Building the Kantorovich potential of five electrons on 10 sites of a body-centred cubic lattice

A finite lattice model has five electrons, at most two per site. With coordinates in units of 1/√3, the sites are A (1,2,0), B (2,1,1), C (0,3,1), D (2,3,1), E (1,0,2), F (1,2,2), G (1,4,2), H (2,1,3), J (0,3,3), K (1,2,4). The Coulomb pair energy 60/r is rounded to w = 60, 52, 37, 31, 30, 26 at squared distances r² = 1, 4/3, 8/3, 11/3, 4, 16/3. A pair on one site has w = 120. The mean occupations are ρ = A 0.5, B 0.5, C 0.5, D 0.5, E 0.4, F 0.8, G 0.4, H 0.5, J 0.5, K 0.4. A plan is a mixture of configurations (lists of occupied sites) with these means, and V is the least mean repulsion of any plan. No quantum state with these occupations has less.

The pair energies are
    A   B   C   D   E   F   G   H   J   K
A 120  60  60  60  37  52  37  31  31  26
B     120  37  52  60  60  31  52  30  31
C         120  52  31  60  60  30  52  31
D             120  31  60  60  37  37  31
E                 120  52  26  60  31  37
F                     120  52  60  60  52
G                         120  31  60  37
H                             120  37  60
J                                 120  60
K                                     120

Given any potential u on the sites, call a configuration's repulsion minus its sum of u its net energy. If c is the lowest of the 1452 net energies, averaging gives V ≥ c + Σ u_i ρ_i. Start from the Fermi–Amaldi potential, 4/5 of Σ_j w_ij ρ_j, rounded: u = A 210, B 218, C 218, D 221, E 192, F 268, G 203, H 210, J 210, K 191. The lowest is BCDHJ, with c = 416 − 218 − 218 − 221 − 210 − 210 = −661, so V ≥ −661 + 1092.3 = 431.3.

If every lowest configuration has at most k electrons in a set S, but ρ(S) > k, raising u on S by δ gains δ(ρ(S) − k), until a fuller configuration ties. Each step scans many sets for an S with a large gain. It lists the configurations that are lowest, then one that ties with them soonest and its present net energy.
1. S = F has ρ = 0.8 but gets none from BCDHJ. AEFGK has 1 there, at 408 − 210 − 192 − 268 − 203 − 191 = −656, so δ = 5. Now u = (210, 218, 218, 221, 192, 273, 203, 210, 210, 191), c = −661, V ≥ 435.3.
2. S = BEFH has ρ = 2.2 but gets 2 from AEFGK, BCDHJ. BCFHJ has 3 there, at 478 − 218 − 218 − 273 − 210 − 210 = −651, so δ = 10. Now u = (210, 228, 218, 221, 202, 283, 203, 220, 210, 191), c = −681, V ≥ 437.3.
3. S = DF has ρ = 1.3 but gets 1 from AEFGK, BCDHJ, BCFHJ. ADFHJ has 2 there, at 465 − 210 − 221 − 283 − 220 − 210 = −679, so δ = 2. Now u = (210, 228, 218, 223, 202, 285, 203, 220, 210, 191), c = −683, V ≥ 437.9.
4. S = BDFG has ρ = 2.2 but gets 2 from ADFHJ, AEFGK, BCDHJ, BCFHJ. BCFGH has 3 there, at 473 − 228 − 218 − 285 − 203 − 220 = −681, so δ = 2. Now u = (210, 230, 218, 225, 202, 287, 205, 220, 210, 191), c = −687, V ≥ 438.3.
5. S = ABCDEFGJ has ρ = 4.1 but gets 4 from ADFHJ, AEFGK, BCDHJ, BCFGH, BCFHJ, BDFHJ. ADEFJ has 5 there, at 451 − 210 − 225 − 202 − 287 − 210 = −683, so δ = 4. Now u = (214, 234, 222, 229, 206, 291, 209, 220, 214, 191), c = −703, V ≥ 438.7.
6. S = ABCDFK has ρ = 3.2 but gets 3 from ADEFJ, ADFHJ, AEFGK, BCDHJ, BCFGH, BCFHJ, BDFHJ. BCDFK has 5 there, at 466 − 234 − 222 − 229 − 291 − 191 = −701, so δ = 2/2 = 1. Now u = (215, 235, 223, 230, 206, 292, 209, 220, 214, 192), c = −706, V ≥ 438.9.

The lowest configurations can now be mixed into ρ, and such a plan attains the bound:
probability | configuration | repulsion | sum of u
0.3 | AEFGK | 37 + 52 + 37 + 26 + 52 + 26 + 37 + 52 + 52 + 37 = 408 | 1114
0.2 | BCDHJ | 37 + 52 + 52 + 30 + 52 + 30 + 52 + 37 + 37 + 37 = 416 | 1122
0.1 | ADEFJ | 60 + 37 + 52 + 31 + 31 + 60 + 37 + 52 + 31 + 60 = 451 | 1157
0.1 | ADFHJ | 60 + 52 + 31 + 31 + 60 + 37 + 37 + 60 + 60 + 37 = 465 | 1171
0.1 | BCDFK | 37 + 52 + 60 + 31 + 52 + 60 + 31 + 60 + 31 + 52 = 466 | 1172
0.1 | BCFGH | 37 + 60 + 31 + 52 + 60 + 60 + 30 + 52 + 60 + 31 = 473 | 1179
0.1 | BCFHJ | 37 + 60 + 52 + 30 + 60 + 30 + 52 + 60 + 60 + 37 = 478 | 1184
Hence V = 0.3·408 + 0.2·416 + 0.1·451 + 0.1·465 + 0.1·466 + 0.1·473 + 0.1·478 = 438.9, which is 243.12 below the mean field, ½Σ_ij w_ij ρ_i ρ_j = 682.02. Relative to that 243.12, the gap was 3.1% initially, 1.5% after step 1, 0.41% after step 3 and 0.082% after step 5.

A state with this density exceeds V by its mean net energy above c. The next configurations are ABFGH (1 above), ABFGK (1 above), AEFGH (2 above), BDEFJ (2 above), ABFHJ (3 above) and BCDFH (6 above), which ties with one other. So any state with this density, quantum or classical, whose repulsion is at most 439 has at least 90% of its probability on the nine lowest ones.